Casimir bounds for a Heisenberg magnet on a graph of ten sites and ten bonds

Site i has spin sᵢ and spin vector Sᵢ (ħ = 1). Enclose the lowest eigenvalue E₀ of
  (a) H = S₁·S₂ + S₂·S₃ + S₂·S₄ + S₂·S₅ + S₄·S₆ + S₅·S₇ + S₆·S₈ + S₇·S₈ + S₈·S₉ + S₈·S₁₀, with spin 1/2 on sites 1, 2, 3, 8, 9 and 10; 3/2 on sites 4, 5, 6 and 7
  (b) H = S₁·S₂ + 4S₂·S₃ + 3S₂·S₄ + 4S₂·S₅ + 3S₄·S₆ + 3S₅·S₇ + S₆·S₈ + 4S₇·S₈ + 3S₈·S₉ + 3S₈·S₁₀, with all spins 1/2
  (c) H = S₁·S₂ + 4S₂·S₃ + S₂·S₄ + S₂·S₅ + 4S₄·S₆ + 3S₅·S₇ + 4S₆·S₈ + 3S₇·S₈ + S₈·S₉ + 3S₈·S₁₀, with spin 2 on sites 1, 3, 9 and 10; 3/2 on sites 2, 4, 5, 6, 7 and 8

Bounds are rounded outwards (lower ones down, upper ones up). Percentages come from the rounded numbers as printed.

(a) Giving each term its own lowest eigenvalue, E₀ ≥ −31/2. Larger blocks can do better, and the addition of angular momenta solves some of them.

If the spins of two groups of sites add up to p ≥ q, the scalar product of their spin vectors is at least −q(p + 1). Allowing stars (a site with some of its neighbours), write H as the sum of the left sides in
  S₄·S₆ ≥ −(3/2)·(5/2) = −15/4
  S₅·S₇ ≥ −15/4
  S₂·(S₁ + S₃ + S₄ + S₅) ≥ −(1/2)·5 = −5/2
  S₈·(S₆ + S₇ + S₉ + S₁₀) ≥ −5/2
So E₀ ≥ −25/2 = −12.5.

For an upper bound, take the state with
  S₁ + S₃ + S₄ + S₈ (spin 3) and S₂ + S₆ + S₉ + S₁₀ (spin 3) coupled to spin 0, with scalar product −12
  the singlet S₅·S₇ = −15/4
In a group of sites at its largest spin p, Sᵢ acts as sᵢ/p times the group's spin, and an inner bond gives sᵢsⱼ. A bond between separate factors of the state gives ⟨Sᵢᶻ⟩⟨Sⱼᶻ⟩. This gives ⟨H⟩ = −1/3 − 1/3 − 1 − 3 − 15/4 − 1 − 1/3 − 1/3 = −121/12 ≤ −10.0833.

Hence −12.5 ≤ E₀ ≤ −10.0833, a gap of 24% of the trial energy's depth below the spectrum's mean (at 0). Numerically (uncertified) E₀ ≈ −11.4421, so the upper bound has 56% of the slack.

(b) Term by term, E₀ ≥ −87/4.

Allowing stars, write H as the sum of the left sides in
  3S₄·S₆ ≥ −3·(1/2)·(3/2) = −9/4
  2S₅·S₇ ≥ −2·(1/2)·(3/2) = −3/2
  S₂·(S₃ + S₅) ≥ −(1/2)·2 = −1
  2S₂·(S₃ + S₄ + S₅) ≥ −2·(1/2)·(5/2) = −5/2
  S₂·(S₁ + S₃ + S₄ + S₅) ≥ −(1/2)·3 = −3/2
  S₇·(S₅ + S₈) ≥ −1
  2S₈·(S₇ + S₉ + S₁₀) ≥ −5/2
  S₈·(S₆ + S₇ + S₉ + S₁₀) ≥ −3/2
The shared terms add up: 2 + 1 = 3 for S₅·S₇, S₂·S₄, S₈·S₉, S₈·S₁₀; 1 + 2 + 1 = 4 for S₂·S₃, S₂·S₅, S₇·S₈. So E₀ ≥ −55/4 = −13.75.

For an upper bound, take 3a − 2b + 3c − 2d, where a = (1,9)(2,3)(4,6)(5,7)(8,10), b = (1,9)(2,5)(3,10)(4,6)(7,8), c = (1,10)(2,3)(4,6)(5,7)(8,9), d = (1,10)(2,3)(4,6)(5,9)(7,8) are products of singlets (↑↓ − ↓↑)/√2. Between two of them, Sᵢ·Sⱼ is −3/4 or 3/4 times the overlap if their bonds link i to j in an odd or even number of steps, and otherwise 0. So
  ⟨a|H|a⟩ = (3/4)(−4 − 3 − 3 − 3) = −39/4
  ⟨a|b⟩ = −1/4, ⟨a|H|b⟩ = (−3/16)(−4 − 4 − 3 − 3 − 4 − 3) = 63/16
  ⟨a|c⟩ = 1/2, ⟨a|H|c⟩ = (3/8)(−4 − 3 − 3 − 3 − 3) = −6
  ⟨a|d⟩ = −1/4, ⟨a|H|d⟩ = (−3/16)(−4 − 3 − 3 − 4 − 3 − 3) = 15/4
  ⟨b|H|b⟩ = (3/4)(−4 − 3 − 4) = −33/4
  ⟨b|c⟩ = −1/8, ⟨b|H|c⟩ = (−3/32)(−1 − 4 − 4 − 3 − 3 − 4 − 3 − 3) = 75/32
  ⟨b|d⟩ = 1/4, ⟨b|H|d⟩ = (3/16)(−1 − 4 − 4 − 3 − 4) = −3
  ⟨c|H|c⟩ = (3/4)(−4 − 3 − 3 − 3) = −39/4
  ⟨c|d⟩ = −1/2, ⟨c|H|d⟩ = (−3/8)(−4 − 3 − 3 − 4 − 3) = 51/8
  ⟨d|H|d⟩ = (3/4)(−4 − 3 − 4) = −33/4
and ⟨H⟩ = [9·(−39/4) − 12·(63/16) + 18·(−6) − 12·(15/4) + 4·(−33/4) − 12·(75/32) + 8·(−3) + 9·(−39/4) − 12·(51/8) + 4·(−33/4)]/[9 − 12·(−1/4) + 18·(1/2) − 12·(−1/4) + 4 − 12·(−1/8) + 8·(1/4) + 9 − 12·(−1/2) + 4] = −4563/404 ≤ −11.2945.

Hence −13.75 ≤ E₀ ≤ −11.2945, a gap of 22% of the trial energy's depth below the spectrum's mean (at 0). Numerically E₀ ≈ −12.1649, so the lower bound has 65% of the slack.

(c) Term by term, E₀ ≥ −201/2.

Allowing stars, write H as the sum of the left sides in
  3S₂·S₃ ≥ −3·(3/2)·3 = −27/2
  3S₄·S₆ ≥ −3·(3/2)·(5/2) = −45/4
  3S₅·S₇ ≥ −45/4
  S₂·(S₁ + S₃ + S₄ + S₅) ≥ −(3/2)·8 = −12
  S₆·(S₄ + S₈) ≥ −(3/2)·4 = −6
  2S₈·(S₆ + S₇ + S₁₀) ≥ −2·(3/2)·6 = −18
  S₈·(S₆ + S₇ + S₉ + S₁₀) ≥ −12
Here 3 + 1 = 4 for S₂·S₃, S₄·S₆; 1 + 2 + 1 = 4 for S₆·S₈; 2 + 1 = 3 for S₇·S₈, S₈·S₁₀. So E₀ ≥ −84.

For an upper bound, take the state with
  S₁ + S₃ (spin 4) and S₂ coupled to spin 5/2 down, with scalar product −15/2 and ⟨S₁ᶻ⟩ = ⟨S₃ᶻ⟩ = −25/14, ⟨S₂ᶻ⟩ = 15/14
  S₆ + S₇ + S₉ + S₁₀ (spin 7) and S₄ + S₅ + S₈ (spin 9/2) coupled to spin 5/2 up, with scalar product −36 and ⟨S₄ᶻ⟩ = ⟨S₅ᶻ⟩ = ⟨S₈ᶻ⟩ = −15/14, ⟨S₆ᶻ⟩ = ⟨S₇ᶻ⟩ = 60/49, ⟨S₉ᶻ⟩ = ⟨S₁₀ᶻ⟩ = 80/49
The moments follow from a rule: if spins p and q are coupled to total spin S with Sᶻ = S, the first has the mean z component [S(S+1) + p(p+1) − q(q+1)]/(2S + 2). This gives ⟨H⟩ = −15/4 + 4·(−15/4) + (15/14)·(−15/14) + (15/14)·(−15/14) + 4·(−18/7) + 3·(−18/7) + 4·(−18/7) + 3·(−18/7) − 24/7 + 3·(−24/7) ≤ −70.7602.

Hence −84 ≤ E₀ ≤ −70.7602, a gap of 19% of the trial energy's depth below the spectrum's mean (at 0).